24 strictly correlated electrons in a super-Gaussian dot

In the continuous plane, 24 electrons have a density ρ ∝ exp(−r³). Pairs at distance d repel with w = 1/d. V is the least mean repulsion of any plan, a joint distribution of the 24 positions with density ρ.

Bounds on V are rounded outwards (lower ones down, upper ones up), and percentages come from the printed numbers unless stated otherwise.

A first bound uses only ∫r²ρ ≈ 24·0.659 ≈ 15.8. As Σ_{i<j} d² = 24Σ|r_i|² − |Σr_i|², the mean d² of the 276 pairs is at most (2/23)·15.8 ≈ 1.37, and since w is falling and convex in d², V is at least 276 times w at that d²: V ≥ 235.

Upper bounds. The mean number N(r) within r is 1, 2, … at r = 0.194, 0.275, 0.339, 0.393, 0.441, 0.486, 0.528, 0.569, 0.608, 0.646, 0.684, 0.722, 0.760, 0.799, 0.839, 0.880, 0.924, 0.970, 1.02, 1.08, 1.14, 1.23, 1.35. Cut ρ into 2400 thin annuli of equal weight, deal them into 100 equally likely configurations, optimize each one's angles and rotate it at random. Placing electrons at N(r) = t, 1 + t, 2 + t, … for 0 < t < 1 gives V ≤ 327.970, the zigzag t, 2 − t, 2 + t, 4 − t, 4 + t, … gives 327.652, and annealing the deal gives 327.309 (19 s).

Lower bounds. Suppose w ≥ g = u(r) + u(r′) + Σ_{l≤L} K_l(r, r′) cos lθ at all radii and mutual angles θ, where each kernel K_l is positive semidefinite. Summed over all pairs and self-pairs, its term is a sum of squared multipole moments, which average at least those of ρ (zero for l > 0). So V ≥ 23∫ρu + ½∬ρρK₀ − ½Σ∫ρK_l(r, r). A semidefinite program finds g in 22 radial splines, and interval arithmetic checks it everywhere, lowering it slightly where needed. Gaps to the best plan are relative to its repulsion:
L | unknowns | V ≥ | gap | time | g at r = r′ = 0.72
0 | 253 | 211.255 | 35% | 6 s | 0.694
1 | 506 | 275.107 | 16% | 11 s | 0.981 + 0.447 cos θ
2 | 759 | 301.676 | 7.8% | 12 s | 1.153 + 0.704 cos θ + 0.246 cos 2θ
3 | 1012 | 314.433 | 3.9% | 14 s | 1.272 + 0.882 cos θ + 0.394 cos 2θ + 0.147 cos 3θ
4 | 1265 | 320.896 | 2.0% | 15 s | 1.357 + 1.014 cos θ + 0.506 cos 2θ + 0.242 cos 3θ + 0.088 cos 4θ
6 | 1771 | 325.862 | 0.44% | 24 s | 1.466 + 1.195 cos θ + 0.653 cos 2θ + 0.365 cos 3θ + 0.194 cos 4θ + 0.092 cos 5θ + 0.032 cos 6θ
8 | 2277 | 326.943 | 0.11% | 38 s | 1.523 + 1.292 cos θ + 0.739 cos 2θ + 0.439 cos 3θ + 0.257 cos 4θ + 0.142 cos 5θ + 0.071 cos 6θ + 0.031 cos 7θ + 0.009 cos 8θ
12 | 3289 | 327.032 | 0.085% | 67 s | 1.536 + 1.315 cos θ + 0.759 cos 2θ + 0.457 cos 3θ + 0.272 cos 4θ + 0.156 cos 5θ + 0.083 cos 6θ + 0.040 cos 7θ + 0.016 cos 8θ + 0.005 cos 9θ + 0.001 cos 10θ
Terms of g under 0.0005 in size are left out.

So 327.032 ≤ V ≤ 327.309. What follows is uncertified. In the best plan, multipole fluctuations account for 4% of the unrounded gap (l = 1), 4% (l = 2), 4% (l = 3), 3% (l = 4), 3% (l = 5) and 3% (l = 6). The rest is any other l, w − g on the plan's pairs, and discretization.

The bound's derivative approximates the Kantorovich potential v = δV/δρ; a trap −v would balance the repulsion. The last three columns are averages over the best plan, for an electron at r and for the count within r:
r | N(r) | ρ | v − v(1.6) | r² × outward force | distance to nearest neighbour | count's variance
0.087 | 0.20 | 8.5 | 23.7 | 0.02 | 0.36 | 0.2
0.15 | 0.60 | 8.4 | 23.4 | 0.11 | 0.36 | 0.2
0.35 | 3.20 | 8.1 | 21.7 | 1.53 | 0.37 | 0.4
0.47 | 5.64 | 7.6 | 19.9 | 3.63 | 0.37 | 0.9
0.58 | 8.29 | 7.0 | 18.0 | 6.49 | 0.37 | 0.9
0.67 | 10.62 | 6.3 | 16.1 | 9.57 | 0.39 | 0.9
0.77 | 13.25 | 5.4 | 13.9 | 13.30 | 0.40 | 0.5
0.87 | 15.76 | 4.4 | 11.7 | 17.00 | 0.42 | 0.8
0.99 | 18.41 | 3.2 | 9.06 | 20.50 | 0.46 | 0.6
1.1 | 20.36 | 2.2 | 6.88 | 22.64 | 0.52 | 1.2
1.4 | 23.26 | 0.54 | 2.22 | 24.83 | 0.68 | 0.3
1.6 | 23.83 | 0.14 | 0 | 24.88 | 0.82 | 0.1

How closely the rounded series for g follow w at r = r′ = 0.72 (rounded and not yet lowered, they can slightly exceed it):
θ | w | L = 1 | L = 2 | L = 4 | L = 12
15° | 5.320 | 1.413 | 2.046 | 2.990 | 3.940
30° | 2.683 | 1.368 | 1.886 | 2.444 | 2.658
45° | 1.815 | 1.297 | 1.651 | 1.815 | 1.808
60° | 1.389 | 1.205 | 1.382 | 1.325 | 1.389
75° | 1.141 | 1.097 | 1.122 | 1.054 | 1.140
90° | 0.982 | 0.981 | 0.907 | 0.939 | 0.981
105° | 0.875 | 0.865 | 0.758 | 0.871 | 0.875
120° | 0.802 | 0.758 | 0.678 | 0.795 | 0.802
150° | 0.719 | 0.594 | 0.666 | 0.688 | 0.720
180° | 0.694 | 0.534 | 0.695 | 0.695 | 0.694

Each program's dual is a relaxed pair distribution. In any plan 24 + 2⟨Σ_{i<j} cos lθ⟩ is a mean square, but these distributions need to keep it nonnegative only for l ≤ L:
l | L = 1 | L = 2 | L = 4 | L = 12 | plan
1 | 0.1 | 0.2 | 0.1 | 0.3 | 0.3
2 | −519 | 0.4 | 0.5 | 0.6 | 0.7
3 | 92 | −505 | 3.0 | 0.5 | 1.1
4 | 548 | 107 | 0.8 | 7 | 8
5 | −83 | 67 | −437 | 4 | 2.5
6 | −471 | 510 | 135 | 2.9 | 4